A one-dimensional mixture of three Bose gases and one Fermi gas with contact repulsion

Spinless particles fill an infinite line, with ħ = 1, total density 1 and pair potentials λc δ(x − x′). We bound the ground-state energy per particle, E, at λ = 0.05, 0.1, 1 and 5.

Species | Density | Mass | c with A | c with B | c with C | c with D
A (boson) | 0.2 | 1 | 4 | 3 | 1 | 2
B (boson) | 0.3 | 5 | 3 | 3 | 2 | 1
C (boson) | 0.4 | 5 | 1 | 2 | 6 | 1
D (fermion) | 0.1 | 0.5 | 2 | 1 | 1 | –

Bounds on E and e(γ) are rounded outwards (lower ones down, upper ones up). Gaps come from the printed numbers.

A Lieb–Liniger gas of density n, inverse mass μ and coupling g has the energy density μn³e(γ)/2, with γ = g/(μn). Here e rises from γ at weak coupling to π²/3, and is enclosed from its integral equation, at the unrounded γ. The lowest state of any symmetry is bosonic, so this is a lower bound for any set of species that share μ and g. Split H into such pieces, where the μ's of those that hold a species add to at most its 1/mass, and the g's of those that hold a pair to at most its λc. The pieces' energies add to a lower bound. Like fermions never meet, so their coupling counts as ∞.

λ | Piece | n | μ | g | γ | e(γ) ≥ | Energy
0.05 | ABCD | 1 | 0.069 | 0.05 | 0.725 | 0.4963 | 0.01712
0.05 | AB | 0.5 | 0.085 | 0.05 | 1.18 | 0.7226 | 0.00384
0.05 | AD | 0.3 | 0.19 | 0.05 | 0.877 | 0.5775 | 0.00148
0.05 | BC | 0.7 | 0.0455 | 0.05 | 1.57 | 0.8904 | 0.00695
0.05 | A | 0.2 | 0.656 | 0.05 | 0.381 | 0.2905 | 0.00076
0.05 | C | 0.4 | 0.0855 | 0.2 | 5.85 | 1.897 | 0.00519
0.05 | D | 0.1 | 1.741 | ∞ | ∞ | 3.289 | 0.00286
So E ≥ 0.0382. Unused coupling: AB 0.05.
0.1 | ABCD | 1 | 0.08 | 0.1 | 1.25 | 0.7557 | 0.03023
0.1 | AB | 0.5 | 0.07 | 0.1 | 2.86 | 1.313 | 0.00574
0.1 | AD | 0.3 | 0.3 | 0.1 | 1.11 | 0.6923 | 0.00280
0.1 | BC | 0.7 | 0.05 | 0.1 | 2.86 | 1.313 | 0.01126
0.1 | A | 0.2 | 0.55 | 0.1 | 0.909 | 0.5938 | 0.00131
0.1 | C | 0.4 | 0.07 | 0.4 | 14.3 | 2.543 | 0.00570
0.1 | D | 0.1 | 1.62 | ∞ | ∞ | 3.289 | 0.00266
So E ≥ 0.0597. Unused coupling: AB 0.1.
1 | ABCD | 1 | 0.177 | 1 | 5.65 | 1.869 | 0.1654
1 | AD | 0.3 | 0.64 | 1 | 5.21 | 1.802 | 0.0156
1 | BC | 0.7 | 0.0229 | 1 | 62.4 | 3.088 | 0.0121
1 | A | 0.2 | 0.183 | 2 | 54.6 | 3.061 | 0.0022
1 | B | 0.3 | 0.0001 | 1 | 33300 | 3.288 | 4×10⁻⁶
1 | C | 0.4 | 0.0001 | 4 | 100000 | 3.288 | 0.00001
1 | D | 0.1 | 1.183 | ∞ | ∞ | 3.289 | 0.0019
So E ≥ 0.197. Unused coupling: AB 2.
5 | ABCD | 1 | 0.2 | 5 | 25.0 | 2.823 | 0.2823
5 | AD | 0.3 | 0.8 | 5 | 20.8 | 2.743 | 0.0296
5 | D | 0.1 | 1 | ∞ | ∞ | 3.289 | 0.0016
So E ≥ 0.313. Unused coupling: AA 10, AB 10, BB 10, BC 5, CC 25.

From above, a group of species shares one Lieb–Liniger wavefunction, with μ averaged over its particles and g over its pairs. Groups that overlap are independent, and add the mean field λc n n′ for each two of their species. Separate domains divide the line; n is then the density inside one, and its energy is weighted by its share.

λ | Group | Domain (share) | n | μ | g | γ | e(γ) ≤ | Energy
0.05 | AB | 1 (1) | 0.5 | 0.52 | 0.158 | 0.608 | 0.4304 | 0.01399
0.05 | C | 1 (1) | 0.4 | 0.2 | 0.3 | 3.75 | 1.532 | 0.00980
0.05 | D | 1 (1) | 0.1 | 2 | ∞ | ∞ | 3.290 | 0.00329
Mean field adds 0.02150, so E ≤ 0.0486.
0.1 | AB | 1 (1) | 0.5 | 0.52 | 0.316 | 1.22 | 0.7404 | 0.02406
0.1 | C | 1 (1) | 0.4 | 0.2 | 0.6 | 7.50 | 2.097 | 0.01342
0.1 | D | 1 (1) | 0.1 | 2 | ∞ | ∞ | 3.290 | 0.00329
Mean field adds 0.04300, so E ≤ 0.0838.
1 | A | 1 (0.59) | 20/59 | 1 | 4 | 11.8 | 2.424 | 0.0279
1 | C | 1 (0.59) | 40/59 | 0.2 | 6 | 44.3 | 3.013 | 0.0554
1 | B | 2 (0.41) | 30/41 | 0.2 | 3 | 20.5 | 2.737 | 0.0440
1 | D | 2 (0.41) | 10/41 | 2 | ∞ | ∞ | 3.290 | 0.0196
Mean field adds 0.2088, so E ≤ 0.356.
5 | A | 1 (0.26) | 10/13 | 1 | 20 | 26.0 | 2.840 | 0.1680
5 | BC | 2 (0.56) | 1.25 | 0.2 | 855/49 | 69.8 | 3.110 | 0.3402
5 | D | 3 (0.18) | 5/9 | 2 | ∞ | ∞ | 3.290 | 0.1015
So E ≤ 0.610.

Method | λ = 0.05 | λ = 0.1 | λ = 1 | λ = 5
E ≥, pieces of one species (0.03 s per λ) | 0.0189 | 0.0256 | 0.042 | 0.045
E ≥, pieces of up to two species (0.1 s) | 0.0333 | 0.0503 | 0.122 | 0.147
E ≥, pieces of up to three species (0.2 s) | 0.0376 | 0.0587 | 0.178 | 0.243
E ≥, pieces of up to four species (0.2 s) | 0.0382 | 0.0597 | 0.197 | 0.313
E ≤, all independent | 0.0495 | 0.0867 | 0.653 | 3.096
E ≤, one group | 0.8883 | 0.8883 | 0.889 | 0.889
E ≤, all apart | 0.1231 | 0.1866 | 0.491 | 0.613
E ≤, best grouping | 0.0486 | 0.0838 | 0.356 | 0.610
best gap/upper bound | 21% | 29% | 45% | 49%